Bounds from concavity in the t–J model on the sawtooth chain at n = 7/8

Spin-½ electrons move on an infinite one-dimensional lattice with sites A and B in each cell, and the operators c are projected so that no site is doubly occupied. Each cell's bonds, with the far end's cell offset in brackets, are of two types:
  α (base): A–A(1), with t = −1, J = 1.5
  β (teeth): A–B, B–A(1), with t = −0.7, J = 0.73
Coordination numbers are 4 for A, and 2 for B.

  H = Σ_bonds [−t T_ij + J(S_i·S_j − (1/4) n_i n_j)],

with T_ij = Σ_σ (c†_iσ c_jσ + h.c.), n_i = n_i↑ + n_i↓ and S_i the spin at i. There are n = 7/8 electrons per site, or 7/4 per cell, and e is the ground-state energy per site. Let x = −0.7 be the hopping on the β bonds. What do energy bounds at other values of x prove about w = ⟨∂H/∂x⟩ per site, in any ground state at x = −0.7?

Bounds on e and w are rounded outwards (lower ones down, upper ones up). Gaps come from the printed numbers.

Here w = −⟨T_ij on β bonds⟩, averaged over equivalent terms. The ground state at x = −0.7 is a trial state at any other x, so e(x) ≤ e(−0.7) + (x + 0.7)w. A lower bound at a larger x therefore limits w from below, and one at a smaller x from above.

Lower bounds come from Anderson's argument. In a symmetry-averaged state equivalent terms have equal means, so one cell of H − μ Σ n_i has the same mean as any cluster operator h with the same total coefficient for each type of term. That mean is at least the lowest level of h over all particle numbers. The coefficients are optimized on the sites A0 B0 A1 B1 A2, and then on A0 B0 A1 B1 A2 B2 A3 B3 A4, there with T_ij and S_i·S_j allowed on further pairs, in 3 s a point. Sites are named by position, so B1 is site B of cell 1. Upper bounds are from matrix-product states of bond dimension up to 56. The gap between the two is given relative to the energy that the upper bound gains over uncorrelated sites, filled at random.

At x = −0.7, with sites numbered from 1 as listed, the coefficients on five sites, at μ = 0.47, round to
  h = (T_13 + T_35)/2 + 0.47(T_12 + T_45)/2 + 0.93(T_23 + T_34)/2 + 1.5(S_1·S_3 + S_3·S_5)/2 + 0.51(S_1·S_2 + S_4·S_5)/2 + 0.95(S_2·S_3 + S_3·S_4)/2 − 0.375(n_1 n_3 + n_3 n_5)/2 − 0.14(n_1 n_2 + n_4 n_5)/2 − 0.225(n_2 n_3 + n_3 n_4)/2 − 0.27(n_1 + n_5)/2 − 0.2 n_3 − 0.47(n_2 + n_4)/2.
With 0, 1, 2, … electrons the lowest levels are about 0.00, −1.05, −1.73, −2.18, −2.497, −2.496. The proved minimum gives e ≥ [−2.4968 + 0.47 × 1.75]/2 ≥ −0.8372. A separate certificate, not shown, has less rounded coefficients, and its own minimum over all particle numbers gives −0.8368.

At x = −1.4, the coefficients on five sites, at μ = 1.82, round to
  h = (T_13 + T_35)/2 + 0.83(T_12 + T_45)/2 + 1.97(T_23 + T_34)/2 + 1.5(S_1·S_3 + S_3·S_5)/2 + 0.51(S_1·S_2 + S_4·S_5)/2 + 0.95(S_2·S_3 + S_3·S_4)/2 − 0.375(n_1 n_3 + n_3 n_5)/2 + 0.18(n_1 n_2 + n_4 n_5)/2 − 0.545(n_2 n_3 + n_3 n_4)/2 − 0.85(n_1 + n_5)/2 − 0.97 n_3 − 1.82(n_2 + n_4)/2.
The levels are about 0.00, −2.36, −3.70, −4.58, −5.197, −5.196. The proved minimum gives e ≥ [−5.1969 + 1.82 × 1.75]/2 ≥ −1.0060. A separate certificate with less rounded coefficients gives −1.0057.

The table's other lower bounds, including all those on 9 sites, come from separate certificates that are not shown. Unless stated otherwise, what follows uses the better lower bound in each row.
x | lower bound, 5 sites | lower bound, 9 sites | upper bound | uncorrelated sites | gap
−2.8 | −1.3538 | −1.2957 | – | – | –
−2.1 | −1.1794 | −1.1263 | – | – | –
−1.4 | −1.0057 | −0.9597 | −0.9420 | −0.2833 | 2.7%
−1.05 | −0.9197 | −0.8788 | – | – | –
−0.7 | −0.8368 | −0.8036 | −0.7876 | −0.2833 | 3.2%
−0.525 | −0.8055 | −0.7729 | – | – | –
−0.35 | −0.7835 | −0.7490 | −0.7283 | −0.2833 | 4.7%
−0.175 | −0.7746 | −0.7372 | – | – | –
0 | −0.7715 | −0.7340 | – | – | –

The chords from x = −0.7 are:
  to −2.8: w ≤ (−0.7876 + 1.2957)/2.1 ≤ 0.242
  to −2.1: w ≤ (−0.7876 + 1.1263)/1.4 ≤ 0.242
  to −1.4: w ≤ (−0.7876 + 0.9597)/0.7 ≤ 0.246
  to −1.05: w ≤ (−0.7876 + 0.8788)/0.35 ≤ 0.261
  to −0.525: w ≥ (−0.7729 + 0.7876)/0.175 ≥ 0.084
  to −0.35: w ≥ (−0.7490 + 0.7876)/0.35 ≥ 0.110
  to −0.175: w ≥ (−0.7372 + 0.7876)/0.525 ≥ 0.096
  to 0: w ≥ (−0.7340 + 0.7876)/0.7 ≥ 0.076
So 0.110 ≤ w ≤ 0.242, from x = −0.35 and −2.1. The trial state has 0.205 (uncertified). With five sites the range is 0.024 to 0.270. The short chord to −0.525 is not the best, and over so small a step the gap 0.016 amounts to 0.091 in w.

At x = −1.4 the best chords go to −0.7 and −2.8: w ≥ (−0.8036 + 0.9420)/0.7 ≥ 0.197 and w ≤ (−0.9420 + 1.2957)/1.4 ≤ 0.253, against 0.229 in the trial state.
At x = −0.35 the best chords go to 0 and −1.05: w ≥ (−0.7340 + 0.7283)/0.35 ≥ −0.017 and w ≤ (−0.7283 + 0.8788)/0.7 ≤ 0.215, against 0.078 in the trial state.
These two ranges overlap, so they do not prove that w changes at all. Concavity also fills in the table: e(−0.6125) is at least the average of −0.8036 and −0.7729, so at least −0.7883, and at most −0.7876 + 0.0875 × (0.242) ≤ −0.7664.